Rydberg blockade on a king's graph with vacancies (14 atoms), at detuning Δ = 2

14 atoms sit on a square grid of spacing 1 (dots are empty):
  1  2  .  3  4
  5  6  .  .  7
  8  9 10  . 11
 12  .  . 13 14
A radius of 1.6 blockades 23 pairs: 1–2, 1–5, 1–6, 2–5, 2–6, 3–4, 3–7, 4–7, 5–6, 5–8, 5–9, 6–8, 6–9, 6–10, 7–11, 8–9, 8–12, 9–10, 9–12, 10–13, 11–13, 11–14, 13–14. No such pair may be doubly excited. In units of half the Rabi frequency, H = −Σ σˣᵢ − Δk on the allowed configurations, where k counts excited atoms and Δ = 2. Bound the lowest energy E₀.

Bounds, including those on Hψ/ψ, ⟨k⟩ and the cliques' levels, are rounded outwards (lower ones down, upper ones up). Widths come from the printed bounds.

Keeping the blockade only inside the cliques {1,2,5,6}, {3,4,7}, {8,9,12}, {10}, {11,13,14} enlarges the space, which can only lower the energy. Each clique is then a superatom whose drive grows as √size, with lowest level −(2 + √(4 + 4×4))/2 > −3.237, −(2 + √(4 + 4×3))/2 = −3 and −(2 + √(4 + 4×1))/2 > −2.415, so E₀ ≥ −3.237 − 3×3 − 2.415 = −14.652.

Off-diagonal elements are ≤ 0, so E₀ ≥ min Hψ/ψ for any ψ > 0 (Barta). The N(k) configurations with k excitations leave at most F(k) atoms free to be excited. Take ψ = 1ᵏ. Then Hψ/ψ (last column) is lowest for an excited set that leaves the most free:
k | N | such a set | its free atoms | F | −k − 2k − F ≥
0 | 1 | {} | {1…14} | 14 | −14
1 | 14 | {3} | {1,2,5,6,8…14} | 11 | −14
2 | 68 | {3,11} | {1,2,5,6,8,9,10,12} | 8 | −14
3 | 139 | {10,12,14} | {1…5,7} | 6 | −15
4 | 114 | {1,8,10,14} | {3,4,7} | 3 | −15
5 | 25 | {1,3,8,10,11} | {} | 0 | −15
So this ψ gives E₀ ≥ −15.00. From above, ψ = 1.3ᵏ weights the rows by N×1.69ᵏ ≈ 1, 23.7, 194, 671, 930, 345. The unrounded weights give ⟨k⟩ ≥ 3.635, so E₀ ≤ −(2 + 2/1.3)⟨k⟩ ≤ −12.86.

Now let ψ be any function of k. Barta gives E₀ ≥ −14.91 if every ratio r(k) = ψ(k+1)/ψ(k) has F(k)r(k) ≤ 14.91 − 2k − k/r(k−1). Rounding each down:
  r(0) = 14.91/14 → 1.065
  r(1) = (14.91 − 2 − 1/1.065)/11 → 1.088
  r(2) = (14.91 − 4 − 2/1.088)/8 → 1.133
  r(3) = (14.91 − 6 − 3/1.133)/6 → 1.043
  r(4) = (14.91 − 8 − 4/1.043)/3 → 1.024
and finally 14.91 − 10 − 5/1.024 ≈ 0.027 ≥ 0. This is a tridiagonal eigenproblem with squared off-diagonals (k+1)F(k) = 14, 22, 24, 24, 15. Rayleigh's upper bound replaces F(k) by its mean (k+1)N(k+1)/N(k), giving 14, 2²×68/14 ≈ 19.4, 3²×139/68 ≈ 18.4, 4²×114/139 ≈ 13.1, 5²×25/114 ≈ 5.48.

Or each excited atom brings its own factor:
atoms | neighbours | factor | true occupation ≈
3, 4 | 3: {4,7} | 1 | 0.31
12 | 12: {8,9} | 1.27 | 0.55
14 | 14: {11,13} | 1.24 | 0.54
1, 2 | 1: {2,5,6} | 1 | 0.31
7 | 7: {3,4,11} | 1 | 0.13
10 | 10: {6,9,13} | 1.76 | 0.83
11 | 11: {7,13,14} | 1.24 | 0.24
13 | 13: {10,11,14} | 0.57 | 0.005
8 | 8: {5,6,9,12} | 1.27 | 0.23
5 | 5: {1,2,6,8,9} | 1 | 0.13
9 | 9: {5,6,8,10,12} | 0.42 | 0.003
6 | 6: {1,2,5,8,9,10} | 0.38 | 0.003
Of the 361 configurations, none is worse than the first of these three:
  {6,12,13} excited, {3,4,7} free: −6 − 1/0.38 − 1/1.27 − 1/0.57 − 3×1 ≥ −14.174
  {6,7,12,13} excited, none free: −8 − 1/0.38 − 1/1 − 1/1.27 − 1/0.57 ≥ −14.174
  {3,6,12,13} excited, none free: −8 − 1/1 − 1/0.38 − 1/1.27 − 1/0.57 ≥ −14.174
So E₀ ≥ −14.174, against −15.00 with one factor.

Barta's and Rayleigh's bounds, each optimized separately, with parameters counted after symmetry and widths relative to the 3.6487 that driving provably gains below −10:
  ψ(k), from the two tridiagonal eigenvalues (5 parameters): [−14.9003, −12.9311], 54%
  a factor per excited atom (12 parameters): [−14.1587, −13.6221], 15%
  × a function of k (16 parameters): [−14.0198, −13.6233], 11%
  × a factor per free atom (24 parameters, 0.1 s): [−13.7142, −13.6472], 1.8%
  × pair factors at distance 2 in the blockade graph (33 parameters, 0.2 s): [−13.7033, −13.6474], 1.5%
  eigenvector (all 361 configurations): [−13.6488, −13.6487]

Elsewhere ψ(k) gives [−3.02, −2.88] at Δ = −4, [−8.37, −7.22] at Δ = 0 and [−100.75, −100.27] at Δ = 20. For large Δ the ends approach −5Δ − 15/Δ and −5Δ − 5.48/Δ.